⁷⁴Kr in the p3/2–f5/2–p1/2 shell model with pairing and quadrupole forces, spin 2

⁷⁴Kr is modelled as eight protons and ten neutrons outside an inert ⁵⁶Ni core, in the finite basis of the orbits 1p3/2, 0f5/2 and 1p1/2 at ε = 0, 0.8 and 1.1 MeV. They interact only through isovector pairing of time-reversed states, with G = 0.3 MeV (so that a J = 0 pair in one orbit gains (j + ½)G), and the force −0.05 MeV·(r₁r₂/b²)² P₂(cos θ₁₂) between distinct nucleons, for oscillator orbitals of length b. Bound E, the lowest of the 777 levels with spin I = 2.

After allowing for any numerical error, bounds are rounded outwards (lower ones down, upper ones up). Gaps come from the printed numbers, and each set of other percentages is rounded to sum to 100%, counting any unlisted rest.

Diagonal elements of the interaction V, in MeV:
p3/2–p3/2, J = 0…3: −0.80, −0.04, 0.12, −0.04
p3/2–f5/2, J = 1…4: −0.17, 0.05, 0.10, −0.07 (T = 0) and −0.15, −0.004, 0.15, −0.04 (T = 1)
p3/2–p1/2, J = 1, 2: −0.20, −0.04 (T = 0) and 0.20, 0.04 (T = 1)
f5/2–f5/2, J = 0…5: −1.13, −0.15, −0.02, 0.10, 0.12, −0.08
f5/2–p1/2, J = 2, 3: 0.03, −0.14 (T = 0) and −0.03, 0.14 (T = 1)
p1/2–p1/2, J = 0, 1: −0.30, 0
Between J = 0 pairs in p3/2, f5/2, p1/2, V ≈ [−0.80, −0.78, −0.71; −0.78, −1.13, −0.76; −0.71, −0.76, −0.30].

Average over all determinants of protons (p3/2)⁴ (f5/2)⁴, neutrons (p3/2)⁴ (f5/2)⁶. Pair counts times means of the unrounded V, isospin 0 then 1, are 10·(−0.0405) + 18·(−0.0325) for p3/2–p3/2, 20·(−0.0100) + 60·0.0100 for p3/2–f5/2 and 14·(−0.0331) + 31·(−0.0137) for f5/2–f5/2. With Σε = 8, this centroid, taken without regard to spin, is 6.52.

H is the sum over 153 pairs of V + (ε₁ + ε₂)/17, whose lowest eigenvalues, with their (J, T), are at least −2.238 (0, 1), −0.448 (1, 0), −0.370 (1, 0), −0.311 (2, 0), −0.294 (2, 1), −0.241 (3, 0), −0.130 (0, 1), −0.103 (1, 1) and −0.067 (1, 0). So E ≥ 153·(−2.238) ≥ −342.42. By Yang's bound one pair state holds at most 18·8/(2·24) = 3 pairs, so filling the multiplets gives E ≥ 9·(−2.238) + 9·(−0.448) + 9·(−0.370) + 15·(−0.311) + 45·(−0.294) + 21·(−0.241) + 9·(−0.130) + 27·(−0.103) + 9·(−0.067) ≥ −55.02.

Minimizing ⟨H⟩ over two-body density matrices that obey necessary conditions gives a lower bound. Coupled to good angular momentum, the matrix has 63 entries, with ⟨I²⟩ = 6 (which fixes the spin only on average) and ⟨T²⟩ ≥ 2. D, Q and G require ⟨O†O⟩ ≥ 0 for O = aa, a†a† and a†a, and T1 and T2 require ⟨O†O + OO†⟩ ≥ 0 for a†a†a† and a†a†a, in blocks labelled by the rank and isospin of O. Where a row's optimum clearly violates a block not yet imposed, one is named. The last row gives up isospin averaging, to fix exactly Z = 8 valence protons.
conditions | blocks, largest size | E ≥ | gap | violated eigenvalue | time
D | 10, 5 | −203.21 | 9610% | G(1, 0): −21 | 20 ms
DQ | 20, 5 | −13.51 | 827% | G(1, 0): −2.0 | 30 ms
DG | 22, 8 | −1.02 | 249% | Q(3, 0): −0.19 | 50 ms
DQG | 32, 8 | 1.61 | 127% | T2(1/2, 1/2): −0.085 | 80 ms
+T1 | 45, 22 | 1.61 | 127% | T2(1/2, 1/2): −0.085 | 0.2 s
+T2 | 60, 66 | 2.67 | 78% | – | 0.9 s
+sharp Z | 64, 130 | 3.05 | 61% | – | 11 s
From above, diagonalization (3,456 states, 0.7 s) gives 4.36. So 3.05 ≤ E ≤ 4.36 MeV, with the lower bound from the +sharp Z row, whose own certificate isn't printed. Gaps to that upper bound are shares of 2.16 MeV, the trial state's gain below the centroid.

In the trial state, the DQG certificate's squares make up its gap of 2.75 MeV (G 73%, Q 27%). Of its 12 G blocks, these matter most. Listed, from unrounded values, are the lowest eigenvalue at the DQ optimum, the MeV lost if the block is dropped, its squares' value in the trial state, and the main transitions in its leading square.
block | eigenvalue | loss | value | transitions
(1, 0) | −1.95 | 1.4 | 0.49 | 47% f5/2→p3/2, 34% p3/2→p3/2, 18% p3/2→f5/2
(3, 0) | −0.72 | 0.96 | 0.62 | 54% p1/2→f5/2, 19% f5/2→p1/2, 15% f5/2→f5/2
(2, 0) | −1.04 | 0.79 | 0.54 | 44% p1/2→p3/2, 22% p1/2→f5/2, 11% p3/2→p1/2
(1, 1) | −0.43 | 0.084 | 0.22 | 40% f5/2→p3/2, 22% p1/2→p1/2, 19% f5/2→f5/2
(5, 0) | −0.23 | 0.035 | 0.10 | 100% f5/2→f5/2

The orbits' occupations (uncertified), and the number of pairs in the fullest J = 0 isotriplet:
optimum | p3/2 | f5/2 | p1/2 | pairs
DQ | 6.81 | 9.14 | 2.05 | 11.79
DQG | 6.94 | 9.10 | 1.96 | 4.13
+T1 | 6.94 | 9.10 | 1.96 | 4.13
+T2 | 7.15 | 9.29 | 1.56 | 3.73
diagonalization | 7.28 | 8.97 | 1.76 | 3.12

The lowest level of each of these spins, with the same H, has these two lower bounds and upper bound:
I | DQG | +T2, proton number fixed exactly | E ≤
0 | 1.39 | 2.77 | 2.94
2 | 1.61 | 3.05 | 4.36
4 | 2.17 | 3.83 | 4.88
6 | 3.17 | 5.16 | 6.59
8 | 4.73 | 7.18 | 8.14
10 | 7.65 | 10.34 | 10.35
Above the I = 0 level, I = 2 lies at 0.11 to 1.59, I = 4 lies at 0.89 to 2.11 and I = 6 lies at 2.22 to 3.82 MeV, and I = 8 and 10 lie above it too. A mixture of the I = 0 and 10 trial states has the same ⟨I²⟩ as I = 2 and an energy of at most 3.35, so no further positivity condition could lift that spin's bound above that energy.